Exact dimer ground states of a spin-(½, ½, 1, 1) chain with two dimers per cell

Each cell n ∈ ℤ has spins aₙ, bₙ, cₙ and dₙ of lengths ½, ½, 1 and 1 (ħ = 1), in that order. With Tₙ = aₙ + bₙ and Uₙ = cₙ + dₙ,

H = D + λV, D = Σₙ [0.5 Tₙ² + Uₙ²], V = Σₙ [dₙ·Tₙ₊₁ + 2 cₙ·Tₙ + 2 aₙ₊₁·Uₙ + bₙ₊₁·Uₙ].

Singlets on these dimers have energy 0. Bracket the range −λ₋ ≤ λ ≤ λ₊ in which no state is lower.

Bounds are rounded outwards (lower ones down, upper ones up), but values after ≈ are rounded to the nearest. Percentages come from the printed bounds.

If C is a spin, or a sum of spins, outside a dimer of total spin T, and has length at most ℓ, then −r T²/2 ≤ C·T ≤ ℓ T²/2, with r = 1 for ℓ = ½ and ℓ + 1 otherwise, the triplet being the worst case. H ≥ 0 as long as each dimer's term in D pays for its terms in λV.

For λ > 0, the terms of V, grouped by dimer, obey (dₙ₋₁ + cₙ)·Tₙ + cₙ·Tₙ ≥ −(3 + 2) Tₙ²/2 and (aₙ₊₁ + bₙ₊₁)·Uₙ + aₙ₊₁·Uₙ ≥ −(2 + 1) Uₙ²/2, so λ₊ ≥ 1/5. H is also the sum of the translates of

0.5 T₂² + (7/12) U₁² + (5/12) U₂² + λ[d₁·T₂ + 2 c₂·T₂ + 2 a₂·U₁ + b₂·U₁],

which on c₁…d₂ first turns negative at |λ| = 0.3984 for total spin 0, 0.3849 for 1, 0.6303 for 2 and 0.8363 for 3 (and no sooner for any other), so λ₊ ≥ 0.384.

Any state with ⟨λV⟩ < 0 wins once |λ| > ⟨D⟩/|⟨V⟩|. Trial states that gained little or nothing are left out. As a product state that repeats every two cells, couple b₁ + d₁ (spin 3/2) with c₁ to total spin ½, pointing up, so that ⟨b₁·c₁⟩ = −5/6, ⟨c₁·d₁⟩ = −5/3, ⟨bᶻ₁⟩ = 5/18, ⟨dᶻ₁⟩ = 5/9 and ⟨cᶻ₁⟩ = −1/3; likewise b₂ + d₂ with c₂, pointing down; point a₁ up and a₂ down. Per cell this has ⟨D⟩ = 14/9 and ⟨V⟩ = −220/81, so λ₊ ≤ 63/110 ≈ 0.5727. The best state of a finite run, with singlets elsewhere, gives λ₊ ≤ 0.5314 on c₁…d₂ (total spin 1), 0.4702 on a₁…d₂ (0) and 0.4676 on a₁…b₃ (0). Matrix-product states of bond dimension χ give λ₊ ≤ 2.2005/5.2365 ≤ 0.4203 (χ = 4), 1.8896/4.7361 ≤ 0.399 (χ = 8) and 1.8347/4.6055 ≤ 0.3984 (χ = 16). The shares printed above for c₁…d₂ are rounded, so its optimized bound below is higher. Sharing each term among its copies in a cluster, equally or optimally, gives these lower bounds on λ₊:

best cluster tried of each length | equal shares | optimized | short of 0.3984 by | time
c₁…c₂ | 0.240 | 0.240 | 40% | 0.03 s
c₁…d₂ | 0.379 | 0.385 | 3.4% | 0.05 s
a₁…c₂ | 0.230 | 0.387 | 2.9% | 0.06 s
a₁…d₂ | 0.3469 | 0.387 | 2.9% | 0.2 s
d₁…d₃ | 0.341 | 0.3924 | 1.5% | 1 s
a₁…b₃ | 0.372 | 0.3952 | 0.80% | 3 s

So 0.3952 ≤ λ₊ ≤ 0.3984. The lower bound comes from the row a₁…b₃, and the upper from the state with χ = 16, by separate certificates that are not printed.

For λ < 0, the terms of −V, grouped by dimer, obey −(dₙ₋₁ + cₙ)·Tₙ − cₙ·Tₙ ≥ −(2 + 1) Tₙ²/2 and −(aₙ₊₁ + bₙ₊₁)·Uₙ − aₙ₊₁·Uₙ ≥ −(1 + 1/2) Uₙ²/2, so λ₋ ≥ 1/3. H is also the sum of the translates of

(5/12) T₁² + (1/12) T₂² + U₁² + λ[d₁·T₂ + 2 c₁·T₁ + 2 a₂·U₁ + b₂·U₁],

which on a₁…b₂ first turns negative at |λ| = 0.6269 for total spin 0, 0.6183 for 1, 0.6516 for 2 and 0.8391 for 3 (and no sooner for any other), so λ₋ ≥ 0.618.

As a product state that repeats every cell, couple b₁ + c₁ (spin 3/2) with d₁ to total spin ½, pointing up, so that ⟨b₁·d₁⟩ = −5/6, ⟨c₁·d₁⟩ = −5/3, ⟨bᶻ₁⟩ = 5/18, ⟨cᶻ₁⟩ = 5/9 and ⟨dᶻ₁⟩ = −1/3; point a₁ up. Per cell this has ⟨D⟩ = 14/9 and ⟨V⟩ = 128/81, so λ₋ ≤ 63/64 ≈ 0.9844. Finite runs give λ₋ ≤ 0.8343 on a₁…d₁ (total spin 1), 0.7235 on c₁…d₂ (1), 0.7104 on a₁…d₂ (1) and 0.7070 on a₁…b₃ (1). Matrix-product states give λ₋ ≤ 1.6946/2.6158 ≤ 0.6479 (χ = 4), 1.4772/2.3411 ≤ 0.631 (χ = 8) and 1.4297/2.2767 ≤ 0.628 (χ = 16). The shares printed above for a₁…b₂ are rounded, so its optimized bound below is higher. Clusters give these lower bounds on λ₋:

best cluster tried of each length | equal shares | optimized | short of 0.628 by | time
c₁…c₂ | 0.4559 | 0.4559 | 27% | 0.03 s
a₁…b₂ | 0.520 | 0.6186 | 1.5% | 0.04 s
a₁…c₂ | 0.421 | 0.6209 | 1.1% | 0.05 s
a₁…d₂ | 0.574 | 0.6212 | 1.1% | 0.1 s
c₁…c₃ | 0.4559 | 0.6220 | 0.96% | 1 s
a₁…b₃ | 0.540 | 0.6242 | 0.61% | 2 s

So 0.6242 ≤ λ₋ ≤ 0.628. The lower bound comes from the row a₁…b₃, and the upper from the state with χ = 16, by separate certificates that are not printed.